An organic radical with 7 nuclei, in a field

An electron spin 1/2 has H = 400 Sᶻ + Σ A S·I (model values, MHz) with 1 × ¹⁴N (I = 1, A = 60) and 6 × ²H (I = 1, A = −20). Bound the lowest energy E at M = Sᶻ + Σ Iᶻ = −9/2, 1/2 and 11/2.

Bounds are rounded outwards (lower ones down, upper ones up), and the pieces' minima and the coefficients in Hψ/ψ are rounded down. Gains and percentages come from the printed bounds.

A star of bonds has no sign problem, so by Perron–Frobenius each group's total spin K is maximal in the lowest state, K = (1, 6). Give each a piece A S·K + βSᶻ − μm, with m = Sᶻ + Kᶻ. These sum to H − μM if Σβ = 400 + μ, and then E ≥ μM + the sum of their minima. Their lower Breit–Rabi levels are −A/4 − μm − ½√(A²(K+½)² + 2Aβm + β²), or AK/2 ± β/2 − μm in the stretched states m = ±(K+½). With μ = 0, β = (400, 0) gives E ≥ −234.147 − 60.000 = −294.147 at every M.

Barta's bound is E ≥ min Hψ/ψ for any ψ > 0, with the off-diagonal elements made negative. View a group as 2K qubits with n up, and take ψ = Π zⁿ. To the diagonal energy, flip-flops add −Σ|A|z(2K − n)/2 with the electron up, and −Σ|A|n/(2z) with it down.

M = −9/2. The basis state Sᶻ = −1/2, Kᶻ = (1, −5) gives E ≤ −(400 + 60×1 + 20×5)/2 = −280. With μ = 5 the minima are:
  A = 60, β = 280, at m = 1/2: −15 − 2.5 − ½√(90² + 16800 + 280²) ≥ −178.202
  A = −20, β = 125, at m = −13/2 (stretched): −60 − 62.5 + 32.5 ≥ −90.000
So E ≥ −178.202 − 90.000 − 22.5 = −290.702. With z = (5.5, 1.7), Hψ/ψ is at least:
  electron up, Σn = 2: −304 + 195n₁ + 7n₂, least at (0, 2): −290
  electron down, Σn = 3: −230 − 35.455n₁ + 4.117n₂, least at (2, 1): −296.793
So E ≥ −296.793 by Barta. Diagonalizing 6 states certifies [−285.8084, −285.8083], with ⟨Kᶻ⟩ ≈ (0.98, −4.99).

M = 1/2. The basis state Sᶻ = −1/2, Kᶻ = (1, 0) gives E ≤ −(400 + 60×1)/2 = −230. With μ = 9 the minima are:
  A = 60, β = 141, at m = 1/2: −15 − 4.5 − ½√(90² + 8460 + 141²) ≥ −114.948
  A = −20, β = 268, at m = −1/2: 5 + 4.5 − ½√(130² + 5360 + 268²) ≥ −143.866
So E ≥ −114.948 − 143.866 + 4.5 = −254.314. With z = (3.7, 4), Hψ/ψ is at least:
  electron up, Σn = 7: −472 + 141n₁ + 30n₂, least at (0, 7): −262
  electron down, Σn = 8: −230 − 38.109n₁ + 7.5n₂, least at (2, 6): −261.218
So E ≥ −262 by Barta. Diagonalizing 6 states certifies [−243.7173, −243.7172], with ⟨Kᶻ⟩ ≈ (0.96, 0.01).

M = 11/2. The basis state Sᶻ = −1/2, Kᶻ = (1, 5) gives E ≤ −(400 + 60×1 − 20×5)/2 = −180. With μ = 14 the minima are:
  A = 60, β = 138, at m = 1/2: −15 − 7 − ½√(90² + 8280 + 138²) ≥ −116.107
  A = −20, β = 276, at m = 9/2: 5 − 63 − ½√(130² − 49680 + 276²) ≥ −162.159
So E ≥ −116.107 − 162.159 + 77 = −201.266. With z = (5.1, 19), Hψ/ψ is at least:
  electron up, Σn = 12: −2356 + 183n₁ + 180n₂, least at (0, 12): −196
  electron down, Σn = 13: −230 − 35.883n₁ + 9.473n₂, least at (2, 11): −197.563
So E ≥ −197.563 by Barta. Diagonalizing 5 states certifies [−191.4794, −191.4793], with ⟨Kᶻ⟩ ≈ (0.97, 5.00).

Each bound's distance from the upper end of E's enclosure, relative to that end's gain below the basis state. The last two bounds optimize a log ψ that is quadratic in the n's:
M | gain | pieces | Barta | quadratic, lower | quadratic, upper
−9/2 | 5.8083 | 84% | 189% | −286.65 (14%) | −285.8064 (0.033%)
1/2 | 13.7172 | 77% | 133% | −244.68 (7.0%) | −243.7117 (0.040%)
11/2 | 11.4793 | 85% | 53% | −191.4794 (<0.01%) | −191.4793 (<0.01%)